Casimir bounds for a Heisenberg magnet in a field on the infinite square–octagon lattice

Site i has spin sᵢ and spin vector Sᵢ (ħ = 1), for which its name also stands. Letters name the sites of a cell, subscripts give the cell's coordinates, and H is the sum of h over all translations. Enclose the ground-state energy per cell, e₀, for
  (a) h = 3a₀₀·b₀₀ + 3b₀₀·c₀₀ + 3c₀₀·d₀₀ + 3a₀₀·d₀₀ + 2a₁₀·c₀₀ + 2b₀₁·d₀₀ − 5(a₀₀ᶻ + b₀₀ᶻ + c₀₀ᶻ + d₀₀ᶻ), with all spins 1/2
  (b) h = 2a₀₀·b₀₀ + 2b₀₀·c₀₀ + 2c₀₀·d₀₀ + 2a₀₀·d₀₀ + a₁₀·c₀₀ + b₀₁·d₀₀ − (3/2)(a₀₀ᶻ + b₀₀ᶻ + c₀₀ᶻ + d₀₀ᶻ), with all spins 1/2

(a) Giving each term its own lowest eigenvalue, e₀ ≥ −22. Larger blocks can do better, and the addition of angular momenta solves some of them. Translates of a term count as the same term.

If the spins of two groups of sites add up to p ≥ q, the scalar product of their spin vectors is at least −q(p + 1). Two groups of sites whose spins add up to p and q have, at total spin S, a scalar product of at least [S(S+1) − p(p+1) − q(q+1)]/2. When a block's field μ equals one of its allowed values of S, S(S+1)/2 − μS is least there. Allowing single bonds to take shares of the field, write h as the sum of the left sides in
  2[a₁₀·c₀₀ − (c₀₀ + a₁₀)ᶻ] ≥ 2[(2 − 2·(3/4))/2 − 1] = −3/2
  3[a₀₀·b₀₀ − (a₀₀ + b₀₀)ᶻ] ≥ 3[(2 − 2·(3/4))/2 − 1] = −9/4
  3a₀₀·d₀₀ ≥ −3·(1/2)·(3/2) = −9/4
  2[b₀₁·d₀₀ − (d₀₀ + b₀₁)ᶻ] ≥ −3/2
  3b₀₀·c₀₀ ≥ −9/4
  3[c₀₀·d₀₀ − (c₀₀ + d₀₀)ᶻ] ≥ −9/4
The shared terms add up: −2 − 3 = −5 for a₀₀ᶻ, c₀₀ᶻ, d₀₀ᶻ; −3 − 2 = −5 for b₀₀ᶻ. So e₀ ≥ −12.

Allowing stars (a site with some of its neighbours), write h as the sum of the left sides in
  a₁₀·c₀₀ − (c₀₀ + a₁₀)ᶻ ≥ (2 − 2·(3/4))/2 − 1 = −3/4
  2[a₀₀·b₀₀ − (a₀₀ + b₀₀)ᶻ] ≥ −3/2
  2[a₀₀·d₀₀ − (a₀₀ + d₀₀)ᶻ] ≥ −3/2
  b₀₁·d₀₀ − (d₀₀ + b₀₁)ᶻ ≥ −3/4
  2[b₀₀·c₀₀ − (b₀₀ + c₀₀)ᶻ] ≥ −3/2
  2[c₀₀·d₀₀ − (c₀₀ + d₀₀)ᶻ] ≥ −3/2
  (1/2)a₁₀·(c₀₀ + b₁₀ + d₁₀) ≥ −(1/2)·(1/2)·(5/2) = −5/8
  (1/2)b₀₁·(d₀₀ + a₀₁ + c₀₁) ≥ −5/8
  (1/2)c₀₀·(b₀₀ + d₀₀ + a₁₀) ≥ −5/8
  (1/2)d₀₀·(a₀₀ + c₀₀ + b₀₁) ≥ −5/8
Here 1 + 1/2 + 1/2 = 2 for a₁₀·c₀₀, b₀₁·d₀₀; −1 − 2 − 2 = −5 for a₀₀ᶻ, c₀₀ᶻ; 2 + 1/2 + 1/2 = 3 for a₀₀·b₀₀, a₀₀·d₀₀, b₀₀·c₀₀, c₀₀·d₀₀; −2 − 1 − 2 = −5 for b₀₀ᶻ, d₀₀ᶻ. So e₀ ≥ −10.

Allowing bipartite blocks (two groups with every bond between them), write h as the sum of the left sides in
  2[a₁₀·c₀₀ − (c₀₀ + a₁₀)ᶻ] ≥ −3/2
  2[b₀₁·d₀₀ − (d₀₀ + b₀₁)ᶻ] ≥ −3/2
  3[(a₀₀ + c₀₀)·(b₀₀ + d₀₀) − (a₀₀ + b₀₀ + c₀₀ + d₀₀)ᶻ] ≥ 3[(2 − 2·2)/2 − 1] = −6
Here −2 − 3 = −5 for a₀₀ᶻ, c₀₀ᶻ, b₀₀ᶻ, d₀₀ᶻ. So e₀ ≥ −9.

For an upper bound, take the state, repeated under the translations (x, y) with y even, with
  a₀₀ + c₀₀ (spin 1) and b₀₀ + d₀₀ (spin 1) coupled to spin 1 up, with scalar product −1 and ⟨a₀₀ᶻ⟩ = ⟨b₀₀ᶻ⟩ = ⟨c₀₀ᶻ⟩ = ⟨d₀₀ᶻ⟩ = 1/4
  b₀₁ + d₀₁ (spin 1) and a₀₁ + c₀₁ (spin 1) coupled to spin 1 up, with scalar product −1 and ⟨a₀₁ᶻ⟩ = ⟨b₀₁ᶻ⟩ = ⟨c₀₁ᶻ⟩ = ⟨d₀₁ᶻ⟩ = 1/4
In a group of sites at its largest spin p, Sᵢ acts as sᵢ/p times the group's spin, and an inner bond gives sᵢsⱼ. The moments follow from a rule: if spins p and q are coupled to total spin S with Sᶻ = S, the first has the mean z component [S(S+1) + p(p+1) − q(q+1)]/(2S + 2). A bond between separate factors of the state gives ⟨Sᵢᶻ⟩⟨Sⱼᶻ⟩. Two cells give e₀ ≤ [3·(−1/4) + 3·(−1/4) + 3·(−1/4) + 3·(−1/4) + 2·(1/4)·(1/4) + 2·(1/4)·(1/4) + 3·(−1/4) + 3·(−1/4) + 3·(−1/4) + 3·(−1/4) + 2·(1/4)·(1/4) + 2·(1/4)·(1/4) − 5·2]/2 = −31/4 = −7.75.

Hence −9 ≤ e₀ ≤ −7.75, a gap of 16% of the trial energy's depth below the spectrum's mean (at 0).

(b) Term by term, e₀ ≥ −21/2.

Allowing single bonds to take shares of the field, write h as the sum of the left sides in
  a₁₀·c₀₀ ≥ −(1/2)·(3/2) = −3/4
  (1/2)a₀₀·b₀₀ ≥ −(1/2)·(1/2)·(3/2) = −3/8
  (3/2)[a₀₀·b₀₀ − (a₀₀ + b₀₀)ᶻ] ≥ (3/2)[(2 − 2·(3/4))/2 − 1] = −9/8
  2a₀₀·d₀₀ ≥ −2·(1/2)·(3/2) = −3/2
  b₀₁·d₀₀ ≥ −3/4
  2b₀₀·c₀₀ ≥ −3/2
  (1/2)c₀₀·d₀₀ ≥ −3/8
  (3/2)[c₀₀·d₀₀ − (c₀₀ + d₀₀)ᶻ] ≥ −9/8
Here 1/2 + 3/2 = 2 for a₀₀·b₀₀, c₀₀·d₀₀. So e₀ ≥ −15/2 = −7.5.

Allowing stars, write h as the sum of the left sides in
  (3/4)[a₀₀·b₀₀ − (a₀₀ + b₀₀)ᶻ] ≥ (3/4)[(2 − 2·(3/4))/2 − 1] = −9/16
  (3/4)[a₀₀·d₀₀ − (a₀₀ + d₀₀)ᶻ] ≥ −9/16
  (3/4)[b₀₀·c₀₀ − (b₀₀ + c₀₀)ᶻ] ≥ −9/16
  (3/4)[c₀₀·d₀₀ − (c₀₀ + d₀₀)ᶻ] ≥ −9/16
  (3/4)a₁₀·(c₀₀ + b₁₀ + d₁₀) ≥ −(3/4)·(1/2)·(5/2) = −15/16
  (1/2)b₀₁·(d₀₀ + a₀₁ + c₀₁) ≥ −5/8
  (1/2)c₀₀·(b₀₀ + d₀₀) ≥ −(1/2)·(1/2)·2 = −1/2
  (1/4)c₀₀·(b₀₀ + d₀₀ + a₁₀) ≥ −(1/4)·(1/2)·(5/2) = −5/16
  (1/2)d₀₀·(a₀₀ + c₀₀ + b₀₁) ≥ −5/8
Here 3/4 + 3/4 + 1/2 = 2 for a₀₀·b₀₀, a₀₀·d₀₀; −3/4 − 3/4 = −3/2 for a₀₀ᶻ, b₀₀ᶻ, d₀₀ᶻ, c₀₀ᶻ; 3/4 + 1/2 + 1/2 + 1/4 = 2 for b₀₀·c₀₀; 3/4 + 1/2 + 1/4 + 1/2 = 2 for c₀₀·d₀₀; 3/4 + 1/4 = 1 for a₁₀·c₀₀; 1/2 + 1/2 = 1 for b₀₁·d₀₀. So e₀ ≥ −21/4 = −5.25.

Allowing bipartite blocks, write h as the sum of the left sides in
  (1/4)[a₁₀·c₀₀ − (c₀₀ + a₁₀)ᶻ] ≥ (1/4)[(2 − 2·(3/4))/2 − 1] = −3/16
  (1/4)[b₀₁·d₀₀ − (d₀₀ + b₀₁)ᶻ] ≥ −3/16
  (3/8)a₁₀·(c₀₀ + b₁₀ + d₁₀) ≥ −(3/8)·(1/2)·(5/2) = −15/32
  (3/8)b₀₁·(d₀₀ + a₀₁ + c₀₁) ≥ −15/32
  (3/8)c₀₀·(b₀₀ + d₀₀ + a₁₀) ≥ −15/32
  (3/8)d₀₀·(a₀₀ + c₀₀ + b₀₁) ≥ −15/32
  (5/4)[(a₀₀ + c₀₀)·(b₀₀ + d₀₀) − (a₀₀ + b₀₀ + c₀₀ + d₀₀)ᶻ] ≥ (5/4)[(2 − 2·2)/2 − 1] = −5/2
Here 1/4 + 3/8 + 3/8 = 1 for a₁₀·c₀₀, b₀₁·d₀₀; −1/4 − 5/4 = −3/2 for a₀₀ᶻ, c₀₀ᶻ, b₀₀ᶻ, d₀₀ᶻ; 3/8 + 3/8 + 5/4 = 2 for a₀₀·b₀₀, a₀₀·d₀₀, b₀₀·c₀₀, c₀₀·d₀₀. So e₀ ≥ −19/4 = −4.75.

For an upper bound, take the state, repeated in every cell, with
  a₀₀ + c₀₀ (spin 1) and b₀₀ + d₀₀ (spin 1) coupled to spin 0, with scalar product −2
This gives ⟨h⟩ = 2·(−1/2) + 2·(−1/2) + 2·(−1/2) + 2·(−1/2) = −4.

Hence −4.75 ≤ e₀ ≤ −4, a gap of 19% of the trial energy's depth below the spectrum's mean (at 0).